A ground-state bootstrap for a spin-½ chain with XYY, YYX, X and Z terms

Each site n ∈ ℤ has a spin ½, with Pauli matrices Xₙ, Yₙ, Zₙ, and

H = Σₙ [−XₙYₙ₊₁Yₙ₊₂ − YₙYₙ₊₁Xₙ₊₂ − 1.5 Xₙ − 0.5 Zₙ].

Without a trial state, bound ⟨XₙYₙ₊₁Yₙ₊₂⟩ and the energy per site, e, in every translation-invariant ground state.

Bounds are rounded outwards (lower ones down, upper ones up). Widths and percentages come from the printed bounds.

A ground state is stationary and no local operator A can lower its energy, so ⟨[H, A]⟩ = 0 and ⟨A†[H, A]⟩ ≥ 0. Here

[H, Xₙ] = 2i(−0.5Yₙ + Xₙ₋₂Yₙ₋₁Zₙ + Xₙ₋₁ZₙYₙ₊₁ + Yₙ₋₁ZₙXₙ₊₁ + ZₙYₙ₊₁Xₙ₊₂),
[H, Yₙ] = 2i(0.5Xₙ − 1.5Zₙ − Yₙ₋₂Yₙ₋₁Zₙ − ZₙYₙ₊₁Yₙ₊₂),
[H, Zₙ] = 2i(1.5Yₙ − Xₙ₋₂Yₙ₋₁Xₙ + Yₙ₋₂Yₙ₋₁Yₙ − Xₙ₋₁XₙYₙ₊₁ − Yₙ₋₁XₙXₙ₊₁ − XₙYₙ₊₁Xₙ₊₂ + YₙYₙ₊₁Yₙ₊₂).

A semidefinite program over locally translation-invariant density matrices on four spins gives only ⟨XₙYₙ₊₁Yₙ₊₂⟩ ≥ −0.708. Each line adds one equation, or the real part of one inequality, rescaled and with its strings translated to the origin. It was picked for its gain and brevity, from up to 12 violated ones tried at that step. Its value at the previous optimum and the program's new bound follow.
- A = X₁Y₂ + iX₁Z₂: ⟨6X₁ + 3Z₁ − 4Y₁Y₂ − 2Z₁X₂ + 12X₁Y₂Y₃ + 4Y₁Y₂X₃ − 4X₁Y₂Y₃X₄⟩ ≥ 6 (was −8.49), and now ⟨XₙYₙ₊₁Yₙ₊₂⟩ ≥ −0.080.
- A = 2X₁ + iY₁ + X₁X₂: ⟨X₁ + 7Z₁ + 8Y₁Y₂ + 4Z₁X₂ + 22X₁Y₂Y₃ + 22Y₁Y₂X₃ + 4Y₁Z₂Y₃ + 8X₁Y₂Y₃X₄⟩ ≥ 4 (was −7.92), and now ⟨XₙYₙ₊₁Yₙ₊₂⟩ ≥ −0.030.
- A = Z₁Y₂: ⟨2X₁X₂ − 3Y₁Y₂ − Z₁X₂ + 3Z₁Z₂ + 2X₁X₃ − 2Y₁Y₃ + 2X₁Y₂X₃Y₄ − 2Y₁Y₂Y₃Y₄ + 2Z₁Z₂Y₃Y₄⟩ = 0 (was 1.36), and now ⟨XₙYₙ₊₁Yₙ₊₂⟩ ≥ −0.021.
- A = X₁Y₂: ⟨X₁X₂ − X₁Z₂ − Y₁Y₂ + 2Z₁X₃ + 2X₁Y₂Z₃Y₄ − 2X₁Z₂Y₃Y₄⟩ = 0 (was 1.06), and now ⟨XₙYₙ₊₁Yₙ₊₂⟩ ≥ −0.011.

Starting afresh from e ≤ 2.099:
- A = Y₁Y₂ + iZ₁Y₂: ⟨12X₁ + 3Z₁ − 6X₁X₂ − 2X₁Z₂ − 8Y₁Y₂ + 12X₁Y₂Y₃ + 8Y₁Y₂X₃ − 4X₁X₂Y₃Y₄⟩ ≥ 6 (was −27.55), and now e ≤ 0.289.
- A = Z₁ − iY₁X₂ + 2Z₁X₂: ⟨6X₁ + 3Z₁ + 6X₁X₂ − 2X₁Z₂ + 8X₁Y₂Y₃ + 2X₁Z₂Z₃ + 18Y₁Y₂X₃ + 2Z₁Z₂X₃ − 2Y₁Y₂X₄ + 4Y₁Y₂X₃X₄⟩ ≥ 6 (was −5.95), and now e ≤ 0.134.
- A = X₁Y₂ + Y₁X₂ + 2iY₁Y₂: ⟨15X₁ + 8Z₁ − 6X₁Z₂ − 6Z₁X₂ − 4Z₁Z₂ − 4X₁X₂X₃ + 12X₁Y₂Y₃ + 12Y₁Y₂X₃ − 4Y₁Y₂X₃Z₄ − 4Z₁X₂Y₃Y₄⟩ ≥ 4 (was −1.19), and now e ≤ 0.048.
The short conditions tried left ⟨XₙYₙ₊₁Yₙ₊₂⟩ ≤ 0.708 almost or wholly unchanged.

The state may be averaged over complex conjugation and over the Pauli strings that commute with H, which settles many equations. With the remaining ones that fit the window (for single strings A within it), and the inequalities of all A on k adjacent spins, the bounds are as follows. Widths are those of e, relative to the estimate |e| ≈ 2.03906 from the trial state below.

spins | k | equations | ⟨XₙYₙ₊₁Yₙ₊₂⟩ | e | width / |e| | time
3 | 1 | 1 | −0.163 to 1 | −2.384 to −0.150 | 110% | 0.05 s
4 | 2 | 5 | 0.162 to 0.708 | −2.099 to −0.434 | 82% | 0.09 s
5 | 3 | 22 | 0.357 to 0.420 | −2.04014 to −1.828 | 10% | 2 s
6 | 3 | 94 | 0.362 to 0.382 | −2.040 to −1.972 | 3.3% | 27 s

A matrix-product state of bond dimension 32 has ⟨XₙYₙ₊₁Yₙ₊₂⟩ = 0.3685 and proves e ≤ −2.03906. On five spins:

conditions | ⟨XₙYₙ₊₁Yₙ₊₂⟩
equations only | −0.536 to 0.536
equations, k = 1 | 0.014 to 0.528
equations, k = 2 | 0.243 to 0.509
equations, k = 3 | 0.357 to 0.420
e ≤ −2.03906 only | 0.357 to 0.384
equations, k = 3, e ≤ −2.03906 | 0.3676 to 0.3733

The interval from commutators, of width 0.063, is 2.3 times wider than the one from the trial energy, of width 0.027. On five spins positivity alone gives e ≥ −2.04016, and commutators raise that to −2.04014, closing about 2% of its gap to −2.03906. Without a trial state, the best bounds are 0.362 ≤ ⟨XₙYₙ₊₁Yₙ₊₂⟩ ≤ 0.382 and −2.040 ≤ e ≤ −1.972. They come from the first table's row for six spins. The programs' certificates are not printed.